Enclosing the natural occupation numbers of phthalonitrile

Phthalonitrile, C₈H₄N₂, has the SMILES N#Cc1ccccc1C#N, whose order numbers its heavy atoms. It is held planar, with these (y, z) in Å and their images under y → −y: N1 (2.07, 2.89), C2 (1.45, 1.91), C3 (0.71, 0.68), C4 (1.40, −0.54), C5 (0.70, −1.74). Hydrogens lie on the outer bisectors, with C–H = 1.09 Å. Ĥ is the Coulomb Hamiltonian of 8 of its 10 valence π electrons (58 electrons in all are frozen) in 8 orbitals: π₂² π₃² π₄² π₅² of Hartree–Fock (RHF) in 6-31G, and the lowest 4 of the 5 virtual π combinations closest to the STO-3G space. Its rounded integrals define a finite-basis problem, not the continuum one. Energies are in mEh, with totals counted from E(RHF) = −413.990 Eh. The Fock levels are π₂ −514 (23% each on C2 and C9), π₃ −495 (16% each on C5 and C6), π₄ −384 (30% each on C4 and C7), π₅ −375 (20% each on C3 and C8), π₆ 110 (21% each on C3 and C8), π₇ 162 (31% each on C4 and C7), π₈ 311 (22% each on C5 and C6) and π₉ 330 (24% each on C2 and C9). Percentages are uncertified weights of orbitals on atoms and, below, of vectors in excitations i → a of the RHF determinant (only the largest are listed).

ψ is the lowest of 900 ¹A₁ states (in C₂v), and n₁ ≥ … ≥ n₈ are the eigenvalues of its spin-summed one-electron density matrix. Given sharp floors L under its energy and β under the next level, bound them from the energies E and occupations of trial states φ: the normalized Møller–Plesset wavefunctions through a given order. Bounds are rounded outwards. Widths are taken from the printed bounds; other table entries, intermediate steps and diagnostics use unrounded values.

As an exception, sums of occupations come from their rounded bounds. The margin (±) from Weyl's inequality is rounded up.

The second ¹A₁ level (50% π₄ → π₆), rounded down, is β = 191. A verified Cholesky factorization of Ĥ − β plus a rank-one term proves that only ψ lies below it (this step needs the whole matrix, and is not timed below). A converged Temple bound gives L ≈ −79.902. By Eckart, the angle between φ and ψ has sin²θ ≤ (E − L)/(β − L). Half of any orbital's occupation is a probability, sin²α, and no measurement separates two states by more than their angle, so α moves by at most θ. By min–max this holds for each n_k.

Order 2 lies 4.2267 above L, so θ ≤ arcsin √(4.2267/270.902) ≈ 0.1253. Its n₅ = 0.0470 has α = 0.1540, so ψ's lies between 2 sin²(0.1540 − θ) and 2 sin²(0.1540 + θ), in [0.001, 0.152]. Its n₄ = 1.9566 has α = 1.4229, so ψ's lies between 2 sin²(1.4229 − θ) and 2 sin²(1.4229 + θ), in [1.854, 1.999]. Weyl's inequality with the trace distance gives only n₅ = 0.0470 ± 0.250, which does not even prove it positive. The last column divides by the uncertified true n₅ = 0.0747.
φ | dimension | ms to find φ | E − L | θ ≤ | true θ (uncertified) | n₄ of φ | of ψ | n₅ of φ | of ψ | width/n₅
RHF | 1 | <0.1 | 79.9 | 0.575 | 0.33 | 2 | [1.410, 2] | 0 | [0, 0.590] | 7.9
order 1 | 81 | 0.9 | 15.4 | 0.241 | 0.16 | 1.9756 | [1.763, 2] | 0.0265 | [0, 0.244] | 3.3
order 2 | 611 | 2 | 4.23 | 0.126 | 0.084 | 1.9566 | [1.854, 1.999] | 0.0470 | [0.001, 0.152] | 2.0
order 3 | 891 | 2 | 1.28 | 0.0690 | 0.046 | 1.9447 | [1.890, 1.981] | 0.0592 | [0.021, 0.115] | 1.3
order 4 | 900 | 2 | 0.406 | 0.0388 | 0.026 | 1.9377 | [1.907, 1.962] | 0.0663 | [0.041, 0.097] | 0.75
order 6 | 900 | 3 | 0.0407 | 0.0123 | 0.0080 | 1.9314 | [1.922, 1.941] | 0.0724 | [0.063, 0.082] | 0.25
order 8 | 900 | 4 | 0.00382 | 0.00376 | 0.0024 | 1.9296 | [1.9268, 1.9324] | 0.0742 | [0.0713, 0.0771] | 0.078

With order 8's θ ≤ 0.00376:
occupation | φ's natural orbital | in φ | α | in ψ
n₁ | 99% π₂ | 1.9613 | 1.4312 | [1.9591, 1.9633]
n₂ | 100% π₃ | 1.9612 | 1.4310 | [1.9590, 1.9633]
n₃ | 99% π₄ | 1.9358 | 1.3907 | [1.9331, 1.9385]
n₄ | 100% π₅ | 1.9296 | 1.3821 | [1.9268, 1.9324]
n₅ | 100% π₆ | 0.0742 | 0.1938 | [0.0713, 0.0771]
n₆ | 99% π₇ | 0.0642 | 0.1801 | [0.0615, 0.0669]
n₇ | 99% π₉ | 0.0372 | 0.1368 | [0.0352, 0.0393]
n₈ | 100% π₈ | 0.0366 | 0.1357 | [0.0346, 0.0387]

The weak occupations, from n₅ on, add up to [0.202, 0.222], while 8 less the others gives [0.202, 0.222]. Between 0.02 and 1.98, a common rule for choosing active orbitals, lie n₁ to n₈, and provably no others. Lowering L by 0.1 would widen n₅ to [0.060, 0.090], by 1 to [0.035, 0.127] and by 10 to [0, 0.281].